Ground state of a quantum graph with one independent loop and two Dirichlet ends

The wires are AB, AD, EF, FH, AO, HO of length 1; BC, BE, EH, FG of length 2. On each, the Hamiltonian is −d²/dx². At an end marked O, ψ = 0. At the vertices A to H, ψ is continuous and its outgoing slopes add up to zero. Bound the lowest level λ₁.

Bounds are rounded outwards (lower ones down, upper ones up), and the tabulated energies are rounded up. Gaps come from the printed bounds.

The total length is 14, and cutting AD, BC or FG would isolate a part from O, so rearrangement onto an interval with one free end gives λ₁ ≥ π²/784 ≥ 0.0125.

The torsion function w solves −w″ = 1. Its vertex values, named after the vertices, obey Σ(own − neighbour's)/ℓ = Σℓ/2, summed over a vertex's wires, of lengths ℓ:

6A − 2B − 2D = 3
−2A + 4B − C − E = 5
−B + C = 2
−2A + 2D = 1
−B + 4E − 2F − H = 5
−2E + 5F − G − 2H = 4
−F + G = 2
−E − 2F + 5H = 4

So (A, B, C, D, E, F, G, H) = (142, 236, 284, 154, 256, 249, 297, 170)/24.

wire | ℓ | w, with x from the first end | maximum | ∫w | ∫w²
AB | 1 | 71/12 + 53x/12 − x²/2 | 59/6 at B | 191/24 | 64.6
AD | 1 | 71/12 + x − x²/2 | 77/12 at D | 25/4 | 39.1
BC | 2 | 59/6 + 2x − x²/2 | 71/6 at C | 67/3 | 250.1
BE | 2 | 59/6 + 17x/12 − x²/2 | 10.84 at x = 17/12 | 127/6 | 224.2
EF | 1 | 32/3 + 5x/24 − x²/2 | 10.69 at x = 5/24 | 509/48 | 112.5
EH | 2 | 32/3 − 19x/24 − x²/2 | 32/3 at E | 221/12 | 171.8
FG | 2 | 83/8 + 2x − x²/2 | 99/8 at G | 281/12 | 274.9
FH | 1 | 83/8 − 67x/24 − x²/2 | 83/8 at F | 141/16 | 78.6
AO | 1 | 71/12 − 65x/12 − x²/2 | 71/12 at A | 73/24 | 12.2
HO | 1 | 85/12 − 79x/12 − x²/2 | 85/12 at H | 29/8 | 17.3

For a positive function, the least value of −w″/w is a lower bound (Barta), so λ₁ ≥ 1/max w ≥ 0.08080. As a trial state, w gives λ₁ ≤ ∫w/∫w² ≈ 125.6/1245, at most 0.1009.

A bound on λ₂ comes from the trace of the Green function. Between vertices it is the inverse R of the conductance matrix, and 24R has the lower triangle

A: 20
B: 16 32
C: 16 32 80
D: 20 16 16 44
E: 8 16 16 8 32
F: 6 12 12 6 24 33
G: 6 12 12 6 24 33 81
H: 4 8 8 4 16 18 18 20

Setting ψ = 0 at all vertices lowers no level, and reduces Σ1/λₙ by T = Σℓ(Rᵤᵤ + Rᵤᵥ + Rᵥᵥ)/3 = (68 + 84 + 288 + 160 + 89 + 136 + 294 + 71 + 20 + 20)/72 = 205/12. It leaves the lowest levels π²/4 and π²/4. So 1/λ₁ ≤ T + 4/π², or λ₁ ≥ 0.05718, and 1/λ₂ ≤ T + 8/π² − 1/0.1009, or λ₂ ≥ 0.125.

The energy of w is 125.6/1245 ≈ 0.1009, and its variance is 14/1245 − 0.1009² ≈ 0.001064. Temple's bound is 0.1009 − 0.001064/(0.125 − 0.1009), so λ₁ ≥ 0.0567, no better than Barta's 0.08080. Each further step solves −v″ = w and replaces w by v. The table gives its energy and variance, and Temple's bound both with λ₂ ≥ 0.125 and with λ₂ ≥ 0.245, which an exact count of levels proves.

step | upper | variance | lower, with 0.125 | with 0.245 | smaller gap/upper | time so far
1 | 0.1009 | 0.001064 | 0.0567 | 0.0935 | 7.3% | <1 ms
2 | 0.1001957 | 8.24×10⁻⁶ | 0.099863 | 0.100138 | 0.058% | 2 ms
3 | 0.10017458 | 4.63×10⁻⁷ | 0.1001559 | 0.1001713 | 0.0033% | 4 ms
4 | 0.10017233 | 6.26×10⁻⁸ | 0.10016980 | 0.10017189 | 0.00044% | 5 ms